Band bottom of a centred rectangular array of antidots with plane group c2mm

A particle in the infinite continuum has H = −∇²/(4π²) + V. The cell is spanned by perpendicular vectors of lengths 1 and 0.8, with the extra translation (1/2, 1/2). With centres in fractional coordinates, V = 10 in discs of radius 0.07 centred at (0.15, 0.15), (0.15, 0.85), (0.35, 0.35) and (0.35, 0.65); and V = 0 elsewhere. Bound its least energy E₀.

Bounds are rounded outwards (lower ones down, upper ones up), and each term in a sum's upper bound is rounded up. Percentage widths come from the printed numbers.

The discs fill f = 8×π×0.07²/0.8 ≈ 0.153938 of the cell. So ⟨V⟩ ≈ 1.53938, its variance is σ² ≈ 13.024, and 0 ≤ E₀ ≤ 1.540. Wave vectors are listed in the reciprocal basis, so exp(2πi G·r) is periodic for integers G = (h, j) with h + j even, and |G|² = h² + 1.5625j². The ground state is periodic, and every wave but the constant has kinetic energy t = |G|² ≥ 2.5625. Temple's bound is ⟨V⟩ − σ²/(2.5625 − ⟨V⟩) ≥ −11.2, no better than min V. Capping all those t at 2.5625 lowers H to 2.5625 + V minus 2.5625 times the projector on the constant. So E is a lower bound if 2.5625 + V − E is positive, with harmonic mean at least 2.5625. At E = 0.322 that mean is 1/(0.153938/12.2405 + 0.846062/2.2405) ≈ 2.5628.

The Fourier coefficients are V(G) = V f F S, where F = 2J₁(x)/x at x = 2π|G| × radius, and S is the mean of exp(−2πi G·r) over the centres. Let w sum |V(G)|² over a set of equivalent G, so that by Parseval the w total σ². Off the constant, H ≥ t, so by the Schur complement any E below 2.5625 with Σ w/(t − E) ≤ ⟨V⟩ − E is a lower bound. Try E = 0.291, with F and w calculated from unrounded values:

G | count | t | x | F | S | w | w/(t − 0.291) ≤
(1, 1) | 4 | 2.5625 | 0.70 | 0.939 | 0.345 | 0.99825 | 0.4395
(2, 0) | 2 | 4 | 0.88 | 0.906 | −0.309 | 0.3718 | 0.1003
(0, 2) | 2 | 6.25 | 1.10 | 0.856 | −0.309 | 0.3318 | 0.0557
(2, 2) | 4 | 10.25 | 1.41 | 0.772 | 0.095 | 0.05149 | 0.0052
(3, 1) | 4 | 10.5625 | 1.43 | 0.765 | −0.559 | 1.7355 | 0.1690
(1, 3) | 4 | 15.0625 | 1.71 | 0.677 | −0.559 | 1.3593 | 0.0921
(4, 0) | 2 | 16 | 1.76 | 0.660 | −0.809 | 1.3508 | 0.0860
(4, 2) | 4 | 22.25 | 2.07 | 0.550 | 0.25 | 0.1794 | 0.0082

The remaining 6.646, or 51% of σ², has t ≥ 23.0625 and adds at most 0.2919. The total, 1.2479, is under ⟨V⟩ − E ≥ 1.2483, so E₀ ≥ 0.291, which is worse than 0.322.

Now keep all waves below t = Λ, and write [g] for a function's matrix in them. Schur's bound subtracts ([V²] − [V]²)/(Λ − E) from [V]. Capping the kinetic energy at Λ replaces [V] by [1/(Λ + V − E)]⁻¹ − Λ + E, since a positive g is at least [1/g]⁻¹. Either way, E is a lower bound if t plus that matrix has no eigenvalue below E.

waves | Λ | Ritz (upper) | Schur | capped | width/(⟨V⟩ − E₀) | time
1 | 2.56 | 1.54 | −1.60 | 0.32 | 175% | 3 ms
9 | 10.25 | 1.01 | 0.35 | 0.69 | 46% | 4 ms
23 | 22.25 | 0.891 | 0.778 | 0.801 | 13% | 4 ms
67 | 56.25 | 0.847 | 0.827 | 0.829 | 2.6% | 11 ms
199 | 160 | 0.8436 | 0.8393 | 0.8394 | 0.60% | 51 ms
593 | 478 | 0.84242 | 0.84161 | 0.84162 | 0.11% | 0.5 s

So 0.84162 ≤ E₀ ≤ 0.84242. From 67 waves on, the width falls about as Λ^−1.5. The Ritz state has kinetic energy 0.42, and 4.2% of its weight in the discs, which fill 15%.

Second-order perturbation theory has Σw/t ≈ 0.38956 + 0.09295 + 0.05309 + 0.00502 + 0.16431 + 0.09024 + 0.08443 + 0.00806, plus at most 0.2882. Its energy, in [0.363, 0.652], is provably too low.

At other strengths:

V scaled by | ⟨V⟩ | capped, one wave | E₀ from 199 waves
−1 | −1.539 | −7.935 | [−2.928, −2.905]
0.25 | 0.385 | 0.202 | [0.3249, 0.3256]
1 | 1.539 | 0.322 | [0.8394, 0.8436]
4 | 6.158 | 0.374 | [1.294, 1.309]